Squares of differential operators for a quartic dispersion

(a) On the line, with p = −i d/dx, let H = p⁴ + (1/2)p² + 2x⁴ + 2x². Enclose E₀, the infimum of ⟨H⟩.
(b) As in (a), with H = p⁴ + (1/2)p² + 2x⁴ + 3x².
(c) As in (a), with H = p⁴ + (1/2)p² + 2x⁴ + 4x².

Bounds are rounded outwards (lower ones down, upper ones up). Gaps and percentages come from the rounded numbers as printed.

(a) H is real, so take ψ real. Products are reduced by parts: ∫fψψ′ = −½∫f′ψ², ∫fψ′ψ″ = −½∫f′ψ′² and ∫fψψ″ = ∫(½f″ψ² − fψ′²).

The squares
  ‖ψ″ + (2/3)ψ‖² = ⟨p⁴ − (4/3)p² + 4/9⟩
  2‖x²ψ − (1/2)ψ‖² = ⟨2x⁴ − 2x² + 1/2⟩
  (11/6)‖ψ′ + (16/11)xψ‖² = ⟨(11/6)p² + (128/33)x² − 8/3⟩
  (4/33)‖xψ‖² = ⟨(4/33)x²⟩
add up to ⟨H − 31/18⟩, so E₀ ≥ 31/18 > 1.722.

Mixing xψ′ into the squares does better:
  ‖ψ″ + (7/5)x²ψ + (33/20)xψ′ + (19/20)ψ‖² = ⟨p⁴ − (31/400)px²p − (71/20)p² + (49/25)x⁴ − (427/100)x² + 427/200⟩
  (1/25)‖x²ψ + xψ′ − (3/4)ψ‖² = ⟨(1/25)px²p + (1/25)x⁴ − (9/50)x² + 21/400⟩
  (3/80)‖xψ′ + (1/3)ψ‖² = ⟨(3/80)px²p − 1/120⟩
  (81/20)‖ψ′ + (34/27)xψ‖² = ⟨(81/20)p² + (289/45)x² − 51/10⟩
  (1/36)‖xψ‖² = ⟨(1/36)x²⟩
These add up to ⟨H − 701/240⟩, so E₀ ≥ 701/240 > 2.920.

The state e^(−2x²/3) has ⟨p⁴⟩ = 4/3, ⟨p²⟩ = 2/3, ⟨x⁴⟩ = 27/64 and ⟨x²⟩ = 3/8, so E₀ ≤ 4/3 + 1/3 + 27/32 + 3/4 = 313/96 < 3.261.

The state (1 + x²/2)e^(−x²) has ⟨p⁴⟩ = 105/83, ⟨p²⟩ = 55/83, ⟨x⁴⟩ = 537/1328 and ⟨x²⟩ = 127/332, so E₀ ≤ 105/83 + 55/166 + 537/664 + 127/166 = 2105/664 < 3.171.

So 2.920 ≤ E₀ ≤ 3.171, a gap of 8.1% of the height above the least value of H's Weyl symbol (3.11). Numerically (uncertified) E₀ ≈ 3.1112. On the same scale the lower bounds 1.722 and 2.920 miss it by 45% and 6.1%, and the upper bounds 3.261 and 3.171 by 4.8% and 1.9%.

(b) The squares
  ‖ψ″ + (2/3)ψ‖² = ⟨p⁴ − (4/3)p² + 4/9⟩
  2‖x²ψ − (1/2)ψ‖² = ⟨2x⁴ − 2x² + 1/2⟩
  (11/6)‖ψ′ + (18/11)xψ‖² = ⟨(11/6)p² + (54/11)x² − 3⟩
  (1/11)‖xψ‖² = ⟨(1/11)x²⟩
add up to ⟨H − 37/18⟩, so E₀ ≥ 37/18 > 2.055.

Mixing xψ′ into the squares does better:
  ‖ψ″ + (7/5)x²ψ + (33/20)xψ′ + ψ‖² = ⟨p⁴ − (31/400)px²p − (73/20)p² + (49/25)x⁴ − (413/100)x² + 43/20⟩
  (1/25)‖x²ψ + xψ′ − (5/4)ψ‖² = ⟨(1/25)px²p + (1/25)x⁴ − (11/50)x² + 9/80⟩
  (3/80)‖xψ′‖² = ⟨(3/80)px²p⟩
  (83/20)‖ψ′ + (110/83)xψ‖² = ⟨(83/20)p² + (605/83)x² − 11/2⟩
  (101/1660)‖xψ‖² = ⟨(101/1660)x²⟩
These add up to ⟨H − 259/80⟩, so E₀ ≥ 259/80 > 3.237.

The state e^(−2x²/3) has ⟨p⁴⟩ = 4/3, ⟨p²⟩ = 2/3, ⟨x⁴⟩ = 27/64 and ⟨x²⟩ = 3/8, so E₀ ≤ 4/3 + 1/3 + 27/32 + 9/8 = 349/96 < 3.636.

The state (1 + x²/2)e^(−x²) has ⟨p⁴⟩ = 105/83, ⟨p²⟩ = 55/83, ⟨x⁴⟩ = 537/1328 and ⟨x²⟩ = 127/332, so E₀ ≤ 105/83 + 55/166 + 537/664 + 381/332 = 2359/664 < 3.553.

So 3.237 ≤ E₀ ≤ 3.553, a gap of 9.0% of the height above the least value of H's Weyl symbol (3.50). Numerically (uncertified) E₀ ≈ 3.5024. On the same scale the lower bounds 2.055 and 3.237 miss it by 41% and 7.6%, and the upper bounds 3.636 and 3.553 by 3.8% and 1.4%.

(c) The squares
  ‖ψ″ + ψ‖² = ⟨p⁴ − 2p² + 1⟩
  2‖x²ψ − (1/4)ψ‖² = ⟨2x⁴ − x² + 1/8⟩
  (5/2)‖ψ′ + (7/5)xψ‖² = ⟨(5/2)p² + (49/10)x² − 7/2⟩
  (1/10)‖xψ‖² = ⟨(1/10)x²⟩
add up to ⟨H − 19/8⟩, so E₀ ≥ 19/8 > 2.37.

The state e^(−3x²/4) has ⟨p⁴⟩ = 27/16, ⟨p²⟩ = 3/4, ⟨x⁴⟩ = 1/3 and ⟨x²⟩ = 1/3, so E₀ ≤ 27/16 + 3/8 + 2/3 + 4/3 = 65/16 < 4.07.

The state (1 + x²/2)e^(−x²) has ⟨p⁴⟩ = 105/83, ⟨p²⟩ = 55/83, ⟨x⁴⟩ = 537/1328 and ⟨x²⟩ = 127/332, so E₀ ≤ 105/83 + 55/166 + 537/664 + 127/83 = 2613/664 < 3.94.

So 2.37 ≤ E₀ ≤ 3.94, a gap of 40% of the height above the least value of H's Weyl symbol (3.88). Numerically (uncertified) E₀ ≈ 3.878. On the same scale the lower bound misses it by 39%, and the upper bounds 4.07 and 3.94 by 4.9% and 1.6%.